A nuclear rotor with a frozen quasiparticle at spin 17/2: bounds from sums of squares

A rigid core with rotational constants a_k = 6, 3, 1 carries a fixed angular momentum j = (0, 0, 9/2). Its energy is Σ a_k (S_k − j_k)², less the constant 20.25. On the 18 states of S = 17/2, with [S_x, S_y] = iS_z,
H = 6 S_x² + 3 S_y² + S_z² − 9 S_z.
Bound the lowest eigenvalue E.

Bounds are rounded outwards (lower ones down, upper ones up). Gaps and percentages come from the printed numbers, unless stated otherwise.

A coherent state along the unit vector n has ⟨S_x²⟩ = 68 n_x² + 4.25, so ⟨H⟩ = 408 n_x² + 204 n_y² + 68 n_z² − 76.5 n_z + 42.5. At n = (0, 0, 1), E ≤ 34.00. At the unrounded minimum the curvatures of ⟨H⟩/S are 41.00 and 89.00, so harmonic fluctuations would lower its 34.000 by (√89.00 − √41.00)²/4, to 31.703 (uncertified). With m the projection on the unrounded best n, the states m = 15/2 and 13/2 lie 65.0 and 123 above m = 17/2, and |⟨17/2|H|13/2⟩| ≈ 17.5. Mixing m ≥ 13/2 gives E ≤ 31.561, m ≥ 9/2 gives E ≤ 31.432 and m ≥ 1/2 gives E ≤ 31.426.

Berezin–Lieb. H is an integral over coherent-state projectors, which resolve the identity, of a function found by S_x → 9.5 n_x and S_x² → 9.5·10 n_x² − 4.75. So E is at least that function's minimum on the sphere. The function is 570 n_x² + 285 n_y² + 95 n_z² − 85.5 n_z − 47.5. Adding −52.25 (n² − 1) and completing squares, E ≥ −47.5 + 52.25 − 42.75²/42.75 ≥ −38.00.

Real squares. Adding −0.5 times the Casimir S_x² + S_y² + S_z² = 80.75 gives H − 40.375 = 5.5 S_x² + 2.5 S_y² + 0.5 S_z² − 9 S_z. Completing each square, E ≥ 40.375 − 4.5²/0.5 ≥ −0.13. Equality would need the sharp values S_x = 0, S_y = 0 and S_z = 9, against ΔS_x ΔS_y ≥ |⟨S_z⟩|/2 = 4.5.

Complex squares are positive too, and bring in the commutators:
A = 5.324 S_x + 3.5175 iS_y, A†A = 28.344976 S_x² + 12.37280625 S_y² − 18.72717 S_z,
B = 0.324 S_z − 2.74125, B†B = 0.104976 S_z² − 1.77633 S_z + 7.5144515625.
With −0.676 times the Casimir,
H − 54.587 = 5.324 S_x² + 2.324 S_y² + 0.324 S_z² − 9 S_z = A†A/5.324 + B†B/0.324 + r S_y² − 2.74125²/0.324,
where r = 2.324 − 3.5175²/5.324 ≈ 3.2×10⁻⁵ > 0. So E ≥ 54.587 − 2.74125²/0.324 ≥ 31.394.

Diagonalization gives E ≤ 31.42551, which is about 2.57 below the best coherent state's 34.000. Gaps are shares of that 2.57. The ground state's unrounded moments give ⟨A†A/5.324⟩ ≈ 0.00047, ⟨B†B/0.324⟩ ≈ 0.031 and ⟨r S_y²⟩ ≈ 0.00020. The harmonic estimate is too high by 11%. The best sums of squares of polynomials of degree d in the spin give these bounds, beside the (uncertified) moments of their dual solutions. Each row has its own certificate, which isn't printed, so d = 1 can beat the rounded squares above.
d | operators | E ≥ | gap | ⟨S_x²⟩ | ⟨S_y²⟩ | ⟨S_z²⟩ | ⟨S_z⟩ | time
1 | 4 | 31.39445 | 1.2% | 2.79 | 6.40 | 71.55 | 8.46 | 20 ms
2 | 9 | 31.42547 | 0.0016% | 2.81 | 6.36 | 71.58 | 8.45 | 50 ms
exact | – | 31.42550 | – | 2.81 | 6.36 | 71.58 | 8.45 | –

For other spins, with the linear terms multiplied by S/8.5, the energy, that scale and each method's gap are below. The row S = 17/2 uses the figures above, and the others unrounded ones.
S | E ≤ | scale | Berezin–Lieb | real squares | d = 1 | d = 2
2 | 8.00 | 0.770 | 2449% | 933% | 259% | 3.4%
4 | 15.78 | 1.29 | 2675% | 1142% | 1.1% | 0.015%
17/2 | 31.43 | 2.57 | 2701% | 1228% | 1.2% | 0.0016%
17 | 54.47 | 5.03 | 2693% | 1259% | 0.74% | ≤0.01%
34 | 75.05 | 9.95 | 2689% | 1276% | 0.40% | ≤0.01%